A quantum dot with 12 nuclei, in a field

An electron spin 1/2 has H = 800 Sᶻ + Σ A S·I (model values, MHz) with 6 × ¹¹⁵In (I = 9/2, A = 30) and 6 × ⁷⁵As (I = 3/2, A = 4). Bound the lowest energy E at M = Sᶻ + Σ Iᶻ = −51/2, −1/2 and 51/2.

Bounds are rounded outwards (lower ones down, upper ones up), and the pieces' minima and the coefficients in Hψ/ψ are rounded down. Gains and percentages come from the printed bounds.

A star of bonds has no sign problem, so by Perron–Frobenius each group's total spin K is maximal in the lowest state, K = (27, 9). Give each a piece A S·K + βSᶻ − μm, with m = Sᶻ + Kᶻ. These sum to H − μM if Σβ = 800 + μ, and then E ≥ μM + the sum of their minima. Their lower Breit–Rabi levels are −A/4 − μm − ½√(A²(K+½)² + 2Aβm + β²), or AK/2 ± β/2 − μm in the stretched states m = ±(K+½). With μ = 0, β = (716, 84) gives E ≥ −770.999 − 60.608 = −831.607 at every M.

Barta's bound is E ≥ min Hψ/ψ for any ψ > 0, with the off-diagonal elements made negative. View a group as 2K qubits with n up, and take ψ = Π zⁿ. To the diagonal energy, flip-flops add −Σ|A|z(2K − n)/2 with the electron up, and −Σ|A|n/(2z) with it down.

M = −51/2. The basis state Sᶻ = −1/2, Kᶻ = (−16, −9) gives E ≤ −(800 − 30×16 − 4×9)/2 = −142. With μ = −16 the minima are:
  A = 30, β = 759, at m = −33/2: −7.5 − 264 − ½√(825² − 751410 + 759²) ≥ −626.921
  A = 4, β = 25, at m = −17/2: −1 − 136 − ½√(38² − 1700 + 25²) ≥ −146.605
So E ≥ −626.921 − 146.605 + 408 = −365.526. With z = (0.54, 0.049), Hψ/ψ is at least:
  electron up, Σn = 10: −462.164 + 23.1n₁ + 2.098n₂, least at (0, 10): −441.184
  electron down, Σn = 11: 23 − 42.778n₁ − 42.817n₂, least at (0, 11): −447.987
So E ≥ −447.987 by Barta. Diagonalizing 23 states certifies [−364.830, −364.829], with ⟨Kᶻ⟩ ≈ (−16.37, −8.94).

M = −1/2. The basis state Sᶻ = −1/2, Kᶻ = (9, −9) gives E ≤ −(800 + 30×9 − 4×9)/2 = −517. With μ = −9 the minima are:
  A = 30, β = 754, at m = 15/2: −7.5 + 67.5 − ½√(825² + 339300 + 754²) ≥ −570.167
  A = 4, β = 37, at m = −17/2: −1 − 76.5 − ½√(38² − 2516 + 37²) ≥ −86.117
So E ≥ −570.167 − 86.117 + 4.5 = −651.784. With z = (1.9, 1), Hψ/ψ is at least:
  electron up, Σn = 35: −1598 + 43.5n₁ + 4n₂, least at (17, 18): −786.5
  electron down, Σn = 36: 23 − 22.895n₁ − 4n₂, least at (36, 0): −801.22
So E ≥ −801.22 by Barta. Diagonalizing 38 states certifies [−651.433, −651.432], with ⟨Kᶻ⟩ ≈ (8.77, −8.88).

M = 51/2. The basis state Sᶻ = −1/2, Kᶻ = (27, −1) gives E ≤ −(800 + 30×27 − 4×1)/2 = −803. With μ = −2 the minima are:
  A = 30, β = 563, at m = 53/2: −7.5 + 53 − ½√(825² + 895170 + 563²) ≥ −642.389
  A = 4, β = 235, at m = −1/2: −1 − 1 − ½√(38² − 940 + 235²) ≥ −120.035
So E ≥ −642.389 − 120.035 − 51 = −813.424. With z = (9.4, 77), Hψ/ψ is at least:
  electron up, Σn = 61: −10409 + 156n₁ + 156n₂, least at (54, 7): −893
  electron down, Σn = 62: 23 − 16.596n₁ − 2.026n₂, least at (54, 8): −889.392
So E ≥ −893 by Barta. Diagonalizing 23 states certifies [−811.124, −811.123], with ⟨Kᶻ⟩ ≈ (26.94, −0.94).

Each bound's distance from the upper end of E's enclosure, relative to that end's gain below the basis state. The last two bounds optimize a log ψ that is quadratic in the n's:
M | gain | pieces | Barta | quadratic, lower | quadratic, upper
−51/2 | 222.829 | 0.31% | 37% | −364.848 (<0.01%) | −364.829 (<0.01%)
−1/2 | 134.432 | 0.26% | 111% | −651.435 (<0.01%) | −651.432 (<0.01%)
51/2 | 8.123 | 28% | 1008% | −820.77 (119%) | −811.110 (0.16%)